Cutting planes from counting electrons and coupling spins: the valence electrons of AlGe⁻ at 3.90 Å

AlGe⁻, with its nuclei 3.90 Å apart along z. We keep 8 electrons in 8 localized ROHF/def2-TZVP orbitals of the triplet, and freeze the other 38. Filled in the mean field: 1 = s(Ge), 2 = s(Al), 3 = πx(Al–Ge). Half filled: 4 = pz(Ge), 5 = py(Ge). Empty: 6 = πx*(Al–Ge), 7 = py(Al), 8 = pz(Al).

H = Σ h_pq E_pq + ½ Σ (pq|rs)(E_pq E_rs − δ_qr E_ps), where E_pq = a_p†a_q + b_p†b_q, and a and b annihilate up and down electrons. Our bounds are for this finite model, defined by these rounded integrals, with h_pq = h_qp, (pq|rs) = (qp|rs) = (rs|pq) and all others zero. Repulsion integrals under 5 were replaced by their mean field. All energies are in millihartree.
h11 = −1987, h22 = −1534, h33 = −1319, h44 = −1610, h55 = −1576, h66 = −1521, h77 = −1289, h88 = −1355, h12 = −15, h14 = 88, h18 = 52, h24 = 58, h28 = −121, h36 = 145, h48 = −42, h57 = 17
(11|11) = 399, (11|22) = 131, (11|33) = 182, (11|44) = 334, (11|55) = 343, (11|66) = 299, (11|77) = 130, (11|88) = 162, (22|22) = 340, (22|33) = 235, (22|44) = 148, (22|55) = 128, (22|66) = 180, (22|77) = 310, (22|88) = 303, (33|33) = 210, (33|44) = 178, (33|55) = 168, (33|66) = 198, (33|77) = 216, (33|88) = 220, (44|44) = 318, (44|55) = 287, (44|66) = 256, (44|77) = 144, (44|88) = 175, (55|55) = 331, (55|66) = 256, (55|77) = 128, (55|88) = 152, (66|66) = 267, (66|77) = 169, (66|88) = 187, (77|77) = 311, (77|88) = 271, (88|88) = 300
(13|13) = 17, (14|14) = 70, (15|15) = 72, (16|16) = 58, (18|18) = 8, (23|23) = 39, (24|24) = 7, (26|26) = 20, (27|27) = 68, (28|28) = 63, (34|34) = 7, (35|35) = 5, (36|36) = 68, (37|37) = 11, (38|38) = 12, (45|45) = 18, (46|46) = 13, (48|48) = 23, (56|56) = 14, (67|67) = 5, (68|68) = 7, (78|78) = 17
(11|18) = −20, (11|24) = −19, (11|28) = 23, (11|36) = −93, (11|48) = 54, (11|57) = −17, (22|14) = −25, (22|24) = 15, (22|36) = 72, (22|48) = −39, (22|57) = 10, (33|14) = −19, (33|28) = 14, (33|36) = 22, (33|48) = −10, (44|18) = −12, (44|24) = −18, (44|28) = 25, (44|36) = −64, (44|48) = 41, (44|57) = −10, (55|18) = −16, (55|24) = −16, (55|28) = 21, (55|36) = −73, (55|48) = 41, (55|57) = −16, (66|18) = −12, (66|24) = −8, (66|28) = 16, (66|36) = −48, (66|48) = 23, (66|57) = −8, (77|14) = −23, (77|24) = 12, (77|28) = 8, (77|36) = 59, (77|48) = −32, (77|57) = 11, (88|14) = −28, (88|24) = 5, (88|28) = 13, (88|36) = 46, (88|48) = −32, (88|57) = 7
(13|16) = −31, (14|18) = 19, (14|28) = −8, (14|36) = −8, (14|48) = 8, (15|17) = −6, (15|27) = 5, (16|68) = −5, (18|36) = 8, (18|48) = −5, (23|26) = 28, (24|28) = −16, (24|36) = 12, (24|48) = −5, (27|47) = 5, (27|78) = 5, (28|36) = −6, (34|46) = −8, (35|56) = −8, (36|48) = −30, (36|57) = 9, (37|67) = 7, (38|68) = 6, (45|58) = 5, (48|57) = −5

How far can a lower bound on the energy E of the lowest triplet be raised by linear inequalities that can be derived by hand, with no new matrix conditions? The variational 2-RDM (two-electron reduced density matrix) lower bound, or bootstrap, is a semidefinite program. Its unknowns are the one- and two-body moments (expectation values), and it minimizes ⟨H⟩ under conditions that the true state meets. The moments that it finds, the minimizer, need not be those of any state. They can be taken real, and averaged over spin rotations and the changes of orbitals' signs that leave H unchanged. For an open shell, averaging over rotations makes the program smaller but the bound weaker. We start with the sum rules ⟨N⟩ = 8, ⟨E_pq N⟩ = 8⟨E_pq⟩ and ⟨S²⟩ = 2, and with ⟨O†O⟩ ≥ 0 for every O that removes two electrons (the P condition), adds two (Q) or moves one (G). At each step we try several further conditions, and keep the cheapest that gains at least nine tenths as much as the best.

For orbital 1, say, n1 = E11, m1 = 2 − n1, q1 = n1 − 1, S1 is its spin, and z1, s1 and d1 project on zero, single and double occupation. A configuration lists the number of electrons in each orbital. The upper bound comes from a truncated configuration-interaction (CI) trial state, here multireference CISD (up to two electrons moved from 22211000, 22111100 or 22011200), at −7208.840. Its main configurations, with their weights rounded down, are 22211000 49.0%, 22111100 26.5%, 22011200 11.5%, 22101101 4.2%, 22201001 2.8%, 20211020 0.95%. We build several such states with the help of full CI, which is affordable here, and pick one with a small error. Full CI also guides the search, by showing how much is left to gain. Numbers are computed in floating point unless they are called proved. Proved bounds are rounded outwards. Unproved energies and gains can be off by 1 in their last digit, as we round them so that they add up. Working uses the printed numbers, an expectation value given without working uses the unrounded moments, and a 0 may be a small number rounded.

Step 1. P, Q and G give −7246.559, which leaves a gap of 37.719. We show a few of the moments, rounded, in units of 10⁻³. We mostly pick ones that differ a lot from the trial state's, or that a test below depends on.
moment | meaning | trial state | minimizer
d6 | πx*(Al–Ge) doubly occupied | 127 | 66
n6 | electrons in πx*(Al–Ge) | 584 | 399
z2 | s(Al) empty | 28 | 82
S2·S7 | spin correlation of s(Al) and py(Al) | 0 | 27
S3·S5 | spin correlation of πx(Al–Ge) and py(Ge) | −177 | 36
S5·S7 | spin correlation of py(Ge) and py(Al) | 0 | −209
E84 | an electron from pz(Ge) to pz(Al) | −239 | −354
Against the trial state, the minimizer changes the terms of H that move no electrons by +23.36. Among the others, it saves most on moving an electron from pz(Ge) to pz(Al) (−20.26), then two electrons from πx(Al–Ge) and pz(Ge) to πx*(Al–Ge) and pz(Al) (−17.19), then two electrons from s(Al) to πx(Al–Ge) and πx*(Al–Ge) (−6.98).

To find the numbered tests, we scan thousands of simple inequalities at the minimizer, and pick a few that it breaks, favouring short ones with a large estimated gain.

(1) The spin of py(Al) can couple to s(Al) only while that holds one electron, and S2·S7 is −¾ in a singlet and ¼ in a triplet. So S2·S7 ≤ ¼ s2.
⟨¼ s2 − S2·S7⟩ = ¼(16) − 27 = −23, which is impossible. The trial state gives 0.9.

(2) X = m3 − n6, or 2 less the electrons in πx(Al–Ge) and πx*(Al–Ge), takes integer values, so X² ≥ X.
⟨X⟩ = ⟨m3 − n6⟩ = 914 − 399 = 515
⟨X²⟩ = ⟨m3 + n6 + 2 z3 + 2 d6 − 2 m3n6⟩ = 914 + 399 + 2(113) + 2(66) − 2(666) = 339
⟨½X(X − 1)⟩ = ½(339) − ½(515) = −88, which is impossible. The trial state gives 3.4.

(3) W = S2·S4 − 3 S2·S7 vanishes unless s(Al) has an unpaired electron. If only orbital 4 has one too, W ≥ −¾, and if only 7 has, W ≥ −¾. If both have, W is −½ in the quartet and ½ ± ½√13 in the doublets. So, rounding down, W ≥ −(11/8) s2.
⟨(11/8) s2 + S2·S4 − 3 S2·S7⟩ = (11/8)(16) + (−37) − 3(27) = −96, which is impossible. The trial state gives 3.2.

A triangle inequality says that the probabilities of an occupation pattern on three spin orbitals and of its opposite have a nonnegative sum.
A condition's cost is its number of Lagrange multipliers: one for an equation or inequality, and r(r + 1)/2 for each spin block with r rows, which makes 6304 for P, Q and G. Its gain is the rise in the bound when we add it and solve again.
condition | cost | gain
(1) alone | 1 | 1.402
(2) alone | 1 | 0.477
(3) alone | 1 | 1.547
(1), (2) and (3) | 3 | 2.135
(2) for every choice of orbitals | 28 | 0.544
(1) for every choice of orbitals | 56 | 2.680
(3) for every choice of orbitals | 336 | 2.841
all triangle inequalities | 1120 | 1.900
We keep (1) for every choice of orbitals, and the gap falls to 35.039.

Step 2.
moment | meaning | trial state | minimizer
n6 | electrons in πx*(Al–Ge) | 584 | 396
S3·S5 | spin correlation of πx(Al–Ge) and py(Ge) | −177 | 30
S4·S8 | spin correlation of pz(Ge) and pz(Al) | 0 | −123
S5·S7 | spin correlation of py(Ge) and py(Al) | 0 | −185
E84 | an electron from pz(Ge) to pz(Al) | −239 | −349

(4) An odd number of electrons in s(Al), pz(Ge) and pz(Al) leaves a net spin. With Y = m2 − q4 − n8 and T = 2 S1 + S2 + S4 + S8, Y + 2Tz is odd, so its square is at least 1, and averaging over rotations gives 3Y² + 4T² ≥ 3.
⟨Y²⟩ = ⟨1 + m2 + n8 + 2 z2 − s4 + 2 d8 − 2 m2q4 − 2 m2n8 + 2 q4n8⟩ = 1000 + 143 + 313 + 2(66) − 792 + 2(24) − 2(6) − 2(181) + 2(−129) = 212
⟨T²⟩ = ⟨3 s1 + ¾ s2 + ¾ s4 + ¾ s8 + 4 S1·S2 + 4 S1·S4 + 4 S1·S8 + 2 S2·S4 + 2 S2·S8 + 2 S4·S8⟩ = 3(5) + ¾(11) + ¾(792) + ¾(266) + 4(−1) + 4(−2) + 4(−8) + 2(−18) + 2(3) + 2(−123) ≈ 497
⟨3Y² + 4T² − 3⟩ = 3(212) + 4(497) − 3000 = −376, which is impossible. The trial state gives 317. Mixing in 376/693 ≈ 54% of the trial state would repair it, so alone it can close at most that much of the gap.

(5) X = m1 + m3 − n6, or 4 less the electrons in s(Ge), πx(Al–Ge) and πx*(Al–Ge), takes integer values, so X² ≥ X.
⟨X⟩ = ⟨m1 + m3 − n6⟩ = 39 + 895 − 396 = 538
⟨X²⟩ = ⟨m1 + m3 + n6 + 2 z1 + 2 z3 + 2 d6 + 2 m1m3 − 2 m1n6 − 2 m3n6⟩ = 39 + 895 + 396 + 2(17) + 2(106) + 2(65) + 2(57) − 2(58) − 2(668) = 368
⟨½X(X − 1)⟩ = ½(368) − ½(538) = −85, which is impossible. The trial state gives 3.8.

condition | cost | gain
(4) alone | 1 | 0.334
(5) alone | 1 | 0.534
(4) and (5) | 2 | 0.804
(5) for every choice of orbitals | 56 | 0.645
(3) for every choice of orbitals | 336 | 0.330
all triangle inequalities | 1120 | 0.731
The last addition has cut the gain of (3) for every choice of orbitals from 2.841 to 0.330. We keep (4) and (5), and the gap falls to 34.235.

Step 3.
moment | meaning | trial state | minimizer
q4 | excess electrons in pz(Ge) | −69 | 53
S3·S5 | spin correlation of πx(Al–Ge) and py(Ge) | −177 | 32
S4·S8 | spin correlation of pz(Ge) and pz(Al) | 0 | −129
S5·S7 | spin correlation of py(Ge) and py(Al) | 0 | −203
E84 | an electron from pz(Ge) to pz(Al) | −239 | −354

(6) An odd number of electrons in s(Ge), pz(Ge) and pz(Al) leaves a net spin. With Y = m1 − q4 − n8 and T = S1 + S4 + S8, Y + 2Tz is odd, so 3Y² + 4T² ≥ 3.
⟨Y²⟩ = ⟨1 + m1 + n8 + 2 z1 − s4 + 2 d8 − 2 m1q4 − 2 m1n8 + 2 q4n8⟩ = 1000 + 40 + 318 + 2(18) − 801 + 2(22) − 2(20) − 2(57) + 2(−123) = 237
⟨T²⟩ = ⟨¾ s1 + ¾ s4 + ¾ s8 + 2 S1·S4 + 2 S1·S8 + 2 S4·S8⟩ = ¾(5) + ¾(801) + ¾(275) + 2(−1) + 2(−8) + 2(−129) ≈ 535
⟨3Y² + 4T² − 3⟩ = 3(237) + 4(535) − 3000 = −149, which is impossible. The trial state gives 160. So alone it can close at most 149/309 ≈ 48% of the gap.

(7) X = q4 + n8 − m1, the electrons in s(Ge), pz(Ge) and pz(Al) less 3, takes integer values, so X² ≥ X.
⟨X⟩ = ⟨q4 + n8 − m1⟩ = 53 + 318 − 40 = 331
⟨X²⟩ = ⟨1 + m1 + n8 + 2 z1 − s4 + 2 d8 − 2 m1q4 − 2 m1n8 + 2 q4n8⟩ = 1000 + 40 + 318 + 2(18) − 801 + 2(22) − 2(20) − 2(57) + 2(−123) = 237
⟨½X(X − 1)⟩ = ½(237) − ½(331) = −47, which is impossible. The trial state gives 14.4. So alone it can close at most 47/61.4 ≈ 77% of the gap.

condition | cost | gain
(6) alone | 1 | 0.127
(7) alone | 1 | 0.199
(6) and (7) | 2 | 0.222
(6) for every choice of orbitals | 56 | 0.182
(7) for every choice of orbitals | 56 | 0.207
(3) for every choice of orbitals | 336 | 0.224
all triangle inequalities | 1120 | 0.370
We keep all triangle inequalities, and the gap falls to 33.865.

One more scan finds no promising inequality that differs much from the earlier tests, so we stop.

Erdahl's T1 condition is ⟨O†O + OO†⟩ ≥ 0 for any sum O of products of three annihilators. The three-body terms cancel. T2 is like T1, but for products of a creator followed by two annihilators. T2′ extends T2 by letting each of its two squares add its own single annihilators, on any of the same orbitals, to O.
These three additions cost 1178, and close 10% of the gap. Leaving out each addition in turn would lose 1.553, 0.443 and 0.370. For comparison, P, Q and G would leave 26.800 with all of T1 at a cost of 15792, or 12.522 with all of T2′ at a cost of 164856. On top of all of T2′, our inequalities would still gain 0.608, so it doesn't imply them all.

For the member of the multiplet with Sz = S, which S₊ annihilates, instead of the average over rotations, P, Q and G alone would cost 18200 and leave an energy gap of 26.886.

For the conditions that we kept, the Lagrange multipliers write H as a constant plus terms with nonnegative expectation values (a sum-of-squares certificate, too long to print). Rounding them and the trial state, checking in exact arithmetic and rounding the result outwards proves −7242.706 ≤ E ≤ −7208.839.
Evaluating the certificate in the trial state shows where the remaining gap is, rounded so as to add up: 4.072 in P, 6.017 in Q, 22.617 in G, 0.254 in (1) for every choice of orbitals, 0.306 in (4) and (5) and 0.599 in all triangle inequalities. Full CI gives −7210.514, so 1.674 of the gap is the trial state's own error.